Consistent marginals for the spin-(1, ½) XX bond-alternating chain with a field along z and a field along x

Each cell n ∈ ℤ has spins aₙ and bₙ of lengths 1 and ½ (ħ = 1), and

H = Σₙ [aˣₙbˣₙ + aʸₙbʸₙ − 0.5 (bˣₙaˣₙ₊₁ + bʸₙaʸₙ₊₁ + aˣₙ + bˣₙ) − aᶻₙ − bᶻₙ].

Bound the ground-state energy per cell, e, by requiring a cluster's density matrix to look translation invariant.

Gaps and percentages come from the printed, rounded numbers.

On the consecutive sites a₁, b₁, a₂, b₂ (written a₁…b₂), sharing each term equally among its copies gives

K = (1/2) (aˣ₁bˣ₁ + aʸ₁bʸ₁ + aˣ₂bˣ₂ + aʸ₂bʸ₂) − (1/2) (bˣ₁aˣ₂ + bʸ₁aʸ₂ + aᶻ₁ + aᶻ₂ + bᶻ₁ + bᶻ₂) − (1/4) (aˣ₁ + aˣ₂ + bˣ₁ + bˣ₂),

whose translates add up to H. The lowest of the 36 levels of K is −1.71119. So e ≥ −1.71119 (bounds are verified and rounded outwards). Averaged over translations, the true state has the same reduced density matrix (marginal) on a₁b₁ and a₂b₂, and minimizing ⟨K⟩ under that condition raises the bound to −1.64074. To see what matters, each row below requires one more operator to have the same mean on all its copies in the cluster. Each was picked for its gain and simplicity, from up to 13 tried at that step.

operator | copies' means in the previous optimal density matrix | e ≥ | part of the full gain so far
(aᶻₙ)² | 0.97, 0.65 | −1.65443 | 81%
bᶻₙ | 0.41, 0.50 | −1.64189 | 98%

The multipliers of these conditions add terms that cancel between translates. Rounded, they give the certificate

K′ = 0.5 (aˣ₁bˣ₁ + aʸ₁bʸ₁) + 0.5 (aˣ₂bˣ₂ + aʸ₂bʸ₂) − 0.5 (bˣ₁aˣ₂ + bʸ₁aʸ₂) − 0.5 aᶻ₁ − 0.5 aᶻ₂ − 0.75 bᶻ₁ − 0.25 bᶻ₂ − 0.25 aˣ₁ − 0.25 aˣ₂ − 0.25 bˣ₁ − 0.25 bˣ₂ + 0.15 (aᶻ₁)² − 0.15 (aᶻ₂)².

The lowest of the 36 levels of K′ is −1.642325. So e ≥ −1.64233. The last row's −1.64189 uses the multipliers before rounding, and the full −1.64074 uses all the conditions, in separate certificates.

On b₁…b₃, equal shares give −1.69081, and equal marginals on b₁a₂b₂ and b₂a₃b₃ give −1.64063.

operator | copies' means in the previous optimal density matrix | e ≥ | part of the full gain so far
bˣₙ | 0.32, 0.21, −0.26 | −1.65187 | 78%
bᶻₙ | 0.45, 0.10, 0.32 | −1.64067 | 99.9%

Rounded, the multipliers of these conditions give

K″ = 0.5 (aˣ₂bˣ₂ + aʸ₂bʸ₂) + 0.5 (aˣ₃bˣ₃ + aʸ₃bʸ₃) − 0.25 (bˣ₁aˣ₂ + bʸ₁aʸ₂) − 0.25 (bˣ₂aˣ₃ + bʸ₂aʸ₃) − 0.5 aᶻ₂ − 0.5 aᶻ₃ − 0.15 bᶻ₁ − 0.55 bᶻ₂ − 0.3 bᶻ₃ − 0.25 aˣ₂ − 0.25 aˣ₃ + 0.05 bˣ₁ − 0.25 bˣ₂ − 0.3 bˣ₃.

The lowest of the 72 levels of K″ is −1.642601. So e ≥ −1.64261. The last row's −1.64067 uses the multipliers before rounding, and the full −1.64063 uses all the conditions, in separate certificates.

Matrix-product states of bond dimension χ give e ≤ −1.64033 (χ = 2) and −1.64034 (χ = 4 to 32). The best product state found has −1.63856, so the correlation energy is about 0.00178. The table's three lower bounds impose no condition, equal means for the terms of H, and equal marginals. The gap from the third to −1.64034 is given relative to the correlation energy.

best cluster tried of each length | states | no condition | terms of H | marginals | gap | time
a₁b₁a₂ | 18 | −1.730 | −1.64095 | −1.64091 | 32% | 0.02 s
a₁…b₂ | 36 | −1.71119 | −1.64079 | −1.64074 | 22% | 0.03 s
b₁…b₃ | 72 | −1.69081 | −1.64065 | −1.64063 | 16% | 0.07 s
b₁…a₄ | 216 | −1.737 | −1.64057 | −1.64055 | 12% | 1 s

Hence −1.64055 ≤ e ≤ −1.64034. The lower bound comes from the marginals on b₁…a₄, by a separate certificate that is not printed. On b₁…a₄, operators outside H close 9% of the gap left at −1.64057.

uncertified mean | optimum on 4 spins | on 6 | trial state
aˣₙbˣₙ + aʸₙbʸₙ | 0.054 | 0.053 | 0.054
bˣₙaˣₙ₊₁ + bʸₙaʸₙ₊₁ | 0.067 | 0.067 | 0.065
aᶻₙ | 0.912 | 0.912 | 0.914
bᶻₙ | 0.473 | 0.473 | 0.474
aˣₙ | 0.400 | 0.399 | 0.399
bˣₙ | 0.151 | 0.150 | 0.150
(aᶻₙ)² | 0.914 | 0.915 | 0.916

The optimum has entropy under 0.01 bits on a₁…b₂ but 0.04 on a₁b₁, a drop that no translation-invariant state can have. On b₁…a₄ the drop is 0.051 bits.

With coefficient g on O = aˣₙ + bˣₙ, equal marginals within b₁…b₃ and freshly optimized trial states with χ ≤ 16 give:

g | e ≥ | e ≤ | product state | gap | ⟨O⟩ at the optimum | in the trial state
−0.25 | −1.5475 | −1.5391 | −1.5366 | 336% | 0.185 | 0.245
−0.5 | −1.64063 | −1.64034 | −1.63856 | 16% | 0.550 | 0.549
−0.75 | −1.80712 | −1.80666 | −1.80128 | 8.6% | 0.774 | 0.774
−1 | −2.02366 | −2.02325 | −2.01319 | 4.1% | 0.950 | 0.950
−1.5 | −2.56117 | −2.56097 | −2.54334 | 1.1% | 1.176 | 1.177